CH₃⁸⁺ as a regular tetrahedron: a lower bound from the local energy, built term by term

An electron moves around these fixed nuclei, with positions (x, y, z) in bohr:
  1: charge 6 at (0.005, 0, 0.004)
  2: charge 1 at (−0.295, 0.3, −0.42)
  3: charge 1 at (−0.295, −0.3, −0.42)
  4: charge 1 at (−0.595, 0, 0.004)
E is the ground-state energy. In atomic units, without the constant repulsion between the nuclei, H = −∇²/2 + V, where V is the sum over the nuclei of −(charge)/(distance from the nucleus). Write Δ for ∇².
A variational calculation with many Gaussians gives E ≈ −23.063 (computed). The task is to prove a lower bound without a basis set.

Terms that are alike share a coefficient, and are written as sums:
  Σ is over all the nuclei
  Σ_A is over nucleus 1
  Σ_B is over nuclei 2, 3 and 4
  Σ_K is over the pairs (1, 2), (1, 3) and (1, 4), 0.60 apart
  Σ_L is over the pairs (2, 3), (2, 4) and (3, 4), 0.60 apart
  Σ_T is over the triples (1, 2, 3), (1, 2, 4) and (1, 3, 4)
Inside a sum, a, b and d are the electron's distances from the first, second and third nucleus. So |∇a| = 1 and Δa = 2/a, and c = ∇a·∇b is the cosine of the angle between the directions to the two nuclei. Also r² = x² + y² + z².

The local energy of φ = exp(−S) is
  W = Hφ/φ = V + ΔS/2 − |∇S|²/2.
For any state ψ, integration by parts gives ⟨ψ|H − W|ψ⟩ = ∫|∇ψ − ψ∇φ/φ|²/2 ≥ 0, so E ≥ inf W (Barta's inequality). Here S must be finite inside the region. It may have cusps, but no kink across a surface, which would add a delta function to W. W is concave in the coefficients of S, so optimizing them is a convex problem with one constraint for each configuration, and only a few constraints are active. Adding a multiple of f to S changes W at the rate Δf/2 − ∇S·∇f. It can raise the best bound by at most its coefficient times the sum of these rates, weighted by the active constraints' Lagrange multipliers. Limits are for ε → 0⁺. Where W diverges, the constraint is that its leading coefficient is not negative, and the rates are those of that coefficient. The rates use the printed coefficients. Multipliers and optimized values are only computed. The multipliers add up to 1, apart from those where W diverges, and negligible ones are left out. “Proved” means that W ≥ the bound was verified for all configurations by interval arithmetic on boxes, with 1/r as a coordinate far away, and with each pole bounded through its coefficient. Proved bounds are rounded down, and the gaps and their percentages come from the bounds and E as printed.

Start with S = α Σ_A(a) + β Σ_B(a), a product of orbitals on all the nuclei. W's poles at the nuclei must not be negative, so α ≥ 6 and β ≥ 1. But far away all the ∇a are parallel, so |∇S|² tends to at least 81, and the best bound is only −81/2. S needs each cusp only near its own nucleus.

Each new term comes from a scan of simple ones, with additive constants sized from the variational calculation. Every candidate in turn is added, with all the coefficients roughly optimized, and one is picked by how close its bound comes to the computed E, with a penalty for a long formula. The other candidates shown are sampled afterwards, favouring those that gain, but leaving out any that beat it or nearly tie. Pairs of the candidates shown are tried too, though some may be skipped. A pair is kept only if it looks clearly better than those tried that include the term picked and have no tiny coefficient. The search also tries dropping a term that it added earlier. These tries are reported only when they are adopted.

Round 1. About 130 candidates are tried for a term γf, including these:
  f = 1/Σ(1/(1 + a)), for which, with m for the sum, ∇m = Σ((−1/(1 + a)²)∇a), Δm = Σ(2/(1 + a)³ − 2/(a(1 + a)²)) and Δf = 2|∇m|²/m³ − Δm/m².
  f = ln(Σ(exp(−3a))), for which, with m for the sum, ∇m = Σ((−3 exp(−3a))∇a), Δm = Σ((9 − 6/a) exp(−3a)) and Δf = Δm/m − |∇m|²/m².
  f = Σ_K(1/(a² + b²)), Δf = Σ_K(−12/(a² + b²)² + 8a²/(a² + b²)³ + 8b²/(a² + b²)³ + 16abc/(a² + b²)³).
  f = ln(10 Σ_A(exp(−3a)) + Σ_B(exp(−3a))).
  f = Σ_K(1/(0.2 + ab)), Δf = Σ_K(−2a/(b(0.2 + ab)²) − 2b/(a(0.2 + ab)²) − 2c/(0.2 + ab)² + 2a²/(0.2 + ab)³ + 2b²/(0.2 + ab)³ + 4abc/(0.2 + ab)³).
  f = Σ_B(1/(0.02 + a²)), Δf = Σ_B(8a²/(0.02 + a²)³ − 6/(0.02 + a²)²).
  f = Σ_K(a/(a + b)), Δf = Σ_K(2/(a(a + b)) − 2(2 + c)/(a + b)² − 2a/(b(a + b)²) + 4a(1 + c)/(a + b)³).
With all the coefficients optimized again:
  f | best γ | bound
  1/Σ(1/(1 + a)) | 16 | −24.11
  ln(Σ(exp(−3a))) | −0.58 | −23.94
  Σ_K(1/(a² + b²)) | no gain (meaning under about 1% of what is left to gain)
  ln(10 Σ_A(exp(−3a)) + Σ_B(exp(−3a))) | −1.0 | −23.31
  Σ_K(1/(0.2 + ab)) | −0.075 | −26.52
  Σ_B(1/(0.02 + a²)) | no gain
  Σ_K(a/(a + b)) | no gain
Keep ln(10 Σ_A(exp(−3a)) + Σ_B(exp(−3a))), so that S = α Σ_A(a) + β Σ_B(a) + γ ln(10 Σ_A(exp(−3a)) + Σ_B(exp(−3a))).
With γ = −1, β = 0.044 and α = 3.205, E ≥ −23.32 is proved, which leaves a gap of 0.26 to the computed E.
At the optimum, the active constraints are:
  (1) (0.03, 0, −0.24), 0.25 from nucleus 1: multiplier 0.49
  (2) (0.09, 0, 0.07), 0.11 from nucleus 1: multiplier 0.39
  (3) (−0.24, 0, −0.17), 0.30 from nucleus 1: multiplier 0.12

Round 2. About 130 candidates are tried for a term δf, including these:
  f = Σ_A(a²/(0.5 + a)), Δf = Σ_A(6/(0.5 + a) − 6a/(0.5 + a)² + 2a²/(0.5 + a)³).
  f = Σ_K((a − b)³), Δf = Σ_K(−6a²/b + 30a + 6b²/a − 30b − 12ac + 12bc).
  f = Σ_A(ln(0.5 + a)), Δf = Σ_A(2/(a(0.5 + a)) − 1/(0.5 + a)²).
  f = ln(0.7 Σ_A(exp(−12a)) + Σ_B(exp(−12a))).
  f = ln(Σ(exp(−3a))).
  f = Σ_T(abd/(a + b + d)³).
  f = Σ_K(1/(a + b)), Δf = Σ_K(−2/(a(a + b)²) − 2/(b(a + b)²) + 4(1 + c)/(a + b)³).
With all the coefficients optimized again:
  f | rates at (1), (2), (3) | weighted sum | best δ | bound
  Σ_A(a²/(0.5 + a)) | −0.35, 2.1, −0.73 | 0.56 | 0.11 | −23.280
  Σ_K((a − b)³) | −6.9, 20, −3.1 | 4.0 | 0.0061 | −23.297
  Σ_A(ln(0.5 + a)) | −3.2, 3.6, −3.3 | −0.56 | −0.095 | −23.276
  ln(0.7 Σ_A(exp(−12a)) + Σ_B(exp(−12a))) | 36, −36, 45 | 9 | 0.0038 | −23.290
  ln(Σ(exp(−3a))) | 1.2, −1.4, −4.2 | −0.46 | −0.034 | −23.307
  Σ_T(abd/(a + b + d)³) | −1.0, 0.29, −1.5 | −0.56 | −0.14 | −23.267
  Σ_K(1/(a + b)) | 7.8, 27, −9.9 | 13 | 0.013 | −23.181
Keep Σ_K(1/(a + b)), so that S = α Σ_A(a) + β Σ_B(a) + γ ln(10 Σ_A(exp(−3a)) + Σ_B(exp(−3a))) + δ Σ_K(1/(a + b)).
With δ = 0.013, γ = −1, β = 0.0684 and α = 3.251, E ≥ −23.182 is proved, which leaves a gap of 0.12.
At the optimum, the active constraints are:
  (1) (0.15, 0, 0.11), 0.18 from nucleus 1: multiplier 0.56
  (2) (−0.19, 0, −0.13), 0.24 from nucleus 1: multiplier 0.44
  (3) (0.005 + ε, 0, 0.004), on nucleus 1: εW → α − 2.86γ − 8.34δ − 6 (to three digits), multiplier 0.99

Round 3. About 130 candidates are tried for a term ηf, including these:
  f = ln(Σ(1/(0.02 + a²))), for which, with m for the sum, ∇m = Σ((−2a/(0.02 + a²)²)∇a), Δm = Σ(8a²/(0.02 + a²)³ − 6/(0.02 + a²)²) and Δf = Δm/m − |∇m|²/m².
  f = Σ_L(ln(a² + b²)), Δf = Σ_L(12/(a² + b²) − 4a²/(a² + b²)² − 4b²/(a² + b²)² − 8abc/(a² + b²)²).
  f = ln(Σ(exp(−8a))), for which, with m for the sum, ∇m = Σ((−8 exp(−8a))∇a), Δm = Σ((64 − 16/a) exp(−8a)) and Δf = Δm/m − |∇m|²/m².
One more from the sample is left out, because its weighted sum of rates is unreliable.
With all the coefficients optimized again:
  f | rates at (1), (2), (3) | weighted sum | best η | bound
  ln(Σ(1/(0.02 + a²))) | 12, 8.7, 0 | 11 | 0.0039 | −23.147
  Σ_L(ln(a² + b²)) | −38, 77, 0 | 13 | 0.0011 | −23.170
  ln(Σ(exp(−8a))) | 7.2, 16, −7.8 | 3.4 | 0.012 | −23.142
Keep ln(Σ(exp(−8a))), so that S = α Σ_A(a) + β Σ_B(a) + γ ln(10 Σ_A(exp(−3a)) + Σ_B(exp(−3a))) + δ Σ_K(1/(a + b)) + η ln(Σ(exp(−8a))).
With η = 0.012, δ = 0.012, γ = −1.12, β = 0.0579 and α = 2.994, E ≥ −23.145 is proved, which leaves a gap of 0.082.

So far, S = 2.994 Σ_A(a) + 0.0579 Σ_B(a) − 1.12 ln(10 Σ_A(exp(−3a)) + Σ_B(exp(−3a))) + 0.012 Σ_K(1/(a + b)) + 0.012 ln(Σ(exp(−8a)))
gives E ≥ −23.145. The gap is 0.36% of the binding energy, −E.

The search went further. Those steps are left out, as each gained little or was not proved, but they did lead to a better bound. The best one proved is E ≥ −23.115, which leaves a gap of 0.052, and comes from
  S = 3.133 Σ_A(a) + 0.0619 Σ_B(a) − 1.145 ln(10 Σ_A(exp(−3a)) + Σ_B(exp(−3a))) + 0.008 Σ_K(1/(a + b)) + 0.011 ln(Σ(exp(−8a))) + 0.00002/(0.02 + r²) − 0.08 Σ_K(a/(0.5 + b)) + 0.043 ln(Σ(exp(−3a))) + 0.014 Σ_K(a/(0.2 + b)).